Lower bounds from smaller clusters, for α K⁻ π⁻ π⁻

Four point charges move in continuous three-dimensional space, with H = Σ pᵢ²/2mᵢ + Σᵢ<ⱼ qᵢqⱼ/rᵢⱼ and ħ = 1. Particles 1 to 4 are α, K⁻, π⁻, π⁻, with charges +2, −1, −1, −1 and masses 35.28, 4.672, 1.321, 1.321 in muon masses, so that energies are in muonic hartree. Only Coulomb forces act, and nothing decays. E is the bottom of the spectrum, at zero total momentum, with identical particles symmetric in space. Labels such as 12 name groups of particles. Bound E by splitting H.

Bounds are rounded outwards (lower ones down, upper ones up), with each ν in the sums over pairs rounded down. Gaps, and percentages of them, come from the printed numbers.

If H is split into pieces, E is at least the sum of their ground energies. An attraction −g/r with kinetic energy νk²/2, where the momentum k is conjugate to the separation, has the ground energy −g²/(2ν). An isolated pair has ν = 1/mᵢ + 1/mⱼ:
attracting pairs | g | ν | energy alone
12 | 2 | 1/35.28 + 1/4.672 | −8.251
13, 14 | 2 | 1/35.28 + 1/1.321 | −2.547

Drop the repulsions (23, 24, 34) and divide each particle's kinetic energy equally among its attractions. Rounded down, the pairs get ν₁₂ = 0.2234; ν₁₃ = ν₁₄ = 0.7664, so E ≥ −½[4/0.2234 + 2 × 4/0.7664] ≥ −14.172. Better, particle 1 gives all to 12. Then ν₁₂ = 0.2423; ν₁₃ = ν₁₄ = 0.7570, and E ≥ −½[4/0.2423 + 2 × 4/0.7570] ≥ −13.539.

At zero total momentum p₁ can be eliminated, and any combination Σcₙpₙ with cⱼ − cᵢ = 1 (and c₁ = 0) is conjugate to the separation of i and j. A semidefinite program picks
k₁₂ = p₂ + 0.089p₃ + 0.089p₄, ν₁₂ = 0.241
k₁₃ = 0.009p₂ + p₃ + 0.017p₄, ν₁₃ = 0.782
k₁₄ = 0.009p₂ + 0.017p₃ + p₄, ν₁₄ = 0.782
To three decimals, Σνk² is 0.241p₂² + 0.784p₃² + 0.784p₄² + 0.057p₂·p₃ + 0.057p₂·p₄ + 0.057p₃·p₄, and twice the kinetic energy is 0.242p₂² + 0.785p₃² + 0.785p₄² + 0.057p₂·p₃ + 0.057p₂·p₄ + 0.057p₃·p₄. Unrounded, the latter minus the former is positive semidefinite. So E ≥ −½[4/0.241 + 2 × 4/0.782] ≥ −13.414.

A triple can also keep part of a repulsion. Each takes a positive part of the kinetic form, which fixes its three ν (rounded here, with their shares of the isolated values; the rest of each is spent in triples that lack that pair). Its energy is at least inf (hφ)/φ for its Hamiltonian h and any φ > 0 (Barta). Here log φ is a polynomial of 255 terms in compactified distances, and Bernstein expansions verify the infimum. With optimized shares:
123 (and likewise 124): potential −1/r₁₂ − 1.08/r₁₃ + 1/r₂₃, with ν₁₂ = 0.1212 (50%), ν₁₃ = 0.2038 (26%), ν₂₃ = 0.2656 (27%). Its pair 12 alone would have −4.125, and the triple is above −4.1713.
134: potential −0.92/r₁₃ − 0.92/r₁₄ + 1/r₃₄, with ν₁₃ = 0.5813 (74%), ν₁₄ = 0.5813 (74%), ν₃₄ = 1.0769 (71%). Its pair 13 alone would have −0.7280, and the triple is above −0.7373.
So E ≥ −2 × 4.1713 − 0.7373 ≥ −9.080.

From above, 200 correlated Gaussians give E ≤ −8.988, in ball arithmetic. Relative to that energy:
pieces | E ≥ | gap | seconds
pairs, equal shares | −14.172 | 58% | –
pairs, tuned shares | −13.539 | 51% | –
pairs, mixed momenta | −13.414 | 49% | 0.04
triples | −9.080 | 1.0% | 50
Thus −9.080 ≤ E ≤ −8.988, from the row for triples. Triples close 98% of the gap that pairs leave.

The rest is uncertified. The triples' own trial energies add up to −9.040, so up to about 43% of their gap comes from bounding them, and the rest from the splitting. With the repulsions dropped, the best triples would give about −13.4. In the Gaussian state the repulsion is 1.85 (23, 24) and 0.429 (34), or 51% of the pairs' gap of 4.426. Each triple's mean in that state exceeds its bound. The last column is the loss, relative to |E|, of the best splitting without that triple and its copies.
triple | mean | excess, over all copies | loss without it
123 (×2) | −4.1362 | 0.0702 | 32%
134 | −0.7162 | 0.0211 | 6.9%

The relaxations' optimal ⟨1/r⟩, beside the Gaussian state's:
pairs | coupling | pairs' optimum | triples' optimum | Gaussians
12 | −2 | 8.30 | 8.1 | 8.18
13, 14 | −2 | 2.56 | 0.96 | 0.971
23, 24 | +1 | dropped | 0.86 | 0.923
34 | +1 | dropped | 0.31 | 0.429